A particle in a wavy disc with the harmonics 2, 4 and 6

A hard wall follows (ρ cos t, ρ sin t), with ρ = 1 + 0.1 cos 2t + 0.05 cos 4t − 0.02 cos 6t. Bound the lowest eigenvalue λ of the continuum −∇² inside.

Bounds, including those on the sums u and v, are rounded outwards (lower ones down, upper ones up). Percentages come from the printed bounds.

The area is 1.00645π, so Faber–Krahn gives λ ≥ 5.746. In polar coordinates, these two sums solve −∇²ψ = k²ψ exactly, for k = 2.41 and 2.47:

u = J₀(2.41r) + 0.28 J₂(2.41r) cos 2θ + 0.99 J₄(2.41r) cos 4θ − 11 J₆(2.41r) cos 6θ
v = J₀(2.47r) + 0.25 J₂(2.47r) cos 2θ + J₄(2.47r) cos 4θ − 9.6 J₆(2.47r) cos 6θ

Along the part of the wall that symmetry doesn't repeat, with each term rounded to four decimals and left out if that gives zero:

t | r | u on the wall | v on the wall
0° | 1.130 | −0.1527 + 0.1321 + 0.0967 − 0.0744 = 0.0017 | −0.1814 + 0.1193 + 0.1056 − 0.0742 = −0.0307
7.5° | 1.126 | −0.1482 + 0.1273 + 0.0827 − 0.0515 = 0.0103 | −0.1770 + 0.1150 + 0.0904 − 0.0514 = −0.0230
15° | 1.112 | −0.1331 + 0.1134 + 0.0458 = 0.0261 | −0.1623 + 0.1025 + 0.0501 = −0.0097
22.5° | 1.085 | −0.1036 + 0.0912 + 0.0421 = 0.0297 | −0.1334 + 0.0827 + 0.0420 = −0.0087
30° | 1.045 | −0.0575 + 0.0628 − 0.0374 + 0.0484 = 0.0163 | −0.0879 + 0.0571 − 0.0410 + 0.0484 = −0.0234
37.5° | 0.997 | 0.0014 + 0.0313 − 0.0553 + 0.0263 = 0.0037 | −0.0293 + 0.0285 − 0.0607 + 0.0263 = −0.0352
45° | 0.950 | 0.0612 − 0.0542 = 0.0070 | 0.0306 − 0.0596 = −0.0290
52.5° | 0.917 | 0.1053 − 0.0288 − 0.0414 − 0.0165 = 0.0186 | 0.0750 − 0.0264 − 0.0456 − 0.0165 = −0.0135
60° | 0.905 | 0.1209 − 0.0548 − 0.0229 − 0.0216 = 0.0216 | 0.0908 − 0.0502 − 0.0252 − 0.0217 = −0.0063
67.5° | 0.915 | 0.1073 − 0.0784 − 0.0163 = 0.0126 | 0.0770 − 0.0719 − 0.0163 = −0.0112
75° | 0.938 | 0.0764 − 0.0987 + 0.0260 = 0.0037 | 0.0459 − 0.0903 + 0.0285 = −0.0159
82.5° | 0.961 | 0.0471 − 0.1127 + 0.0488 + 0.0214 = 0.0046 | 0.0165 − 0.1030 + 0.0536 + 0.0215 = −0.0114
90° | 0.970 | 0.0353 − 0.1178 + 0.0582 + 0.0320 = 0.0077 | 0.0046 − 0.1076 + 0.0639 + 0.0320 = −0.0071

A fine grid with a bound on the second derivative proves u ≥ 0.0016 and v ≤ −0.0062 on the whole wall. As v(0) = 1, a nodal domain of v lies inside, so λ ≤ 2.47² = 6.1009. If u were negative somewhere inside, that nodal domain would have the level 2.41², and so by Faber–Krahn an area of at least 0.9957π. For r ≤ 0.15, |Jₘ(x)| ≤ (x/2)ᵐ/m! gives u ≥ J₀(0.3615) − 0.005 > 0. The remaining area 0.98395π is too small. So u is positive, and by Barta λ ≥ 2.41² = 5.8081. Linear programs for the coefficients, which must leave a margin for the gaps in the grid, give:

highest order | lower | upper | gap/upper | time
0 | 4.52 | 7.07 | 36% | 0.2 s
2 | 5.33 | 6.43 | 17% | 0.3 s
4 | 5.54 | 6.31 | 12% | 0.4 s
8 | 5.88 | 5.99 | 1.8% | 0.6 s
14 | 5.923 | 5.944 | 0.35% | 0.6 s
22 | 5.9310 | 5.9366 | 0.094% | 0.9 s
34 | 5.9327 | 5.9348 | 0.035% | 1.4 s

The best lower bound, 5.9327, beats Faber–Krahn by 3.2%.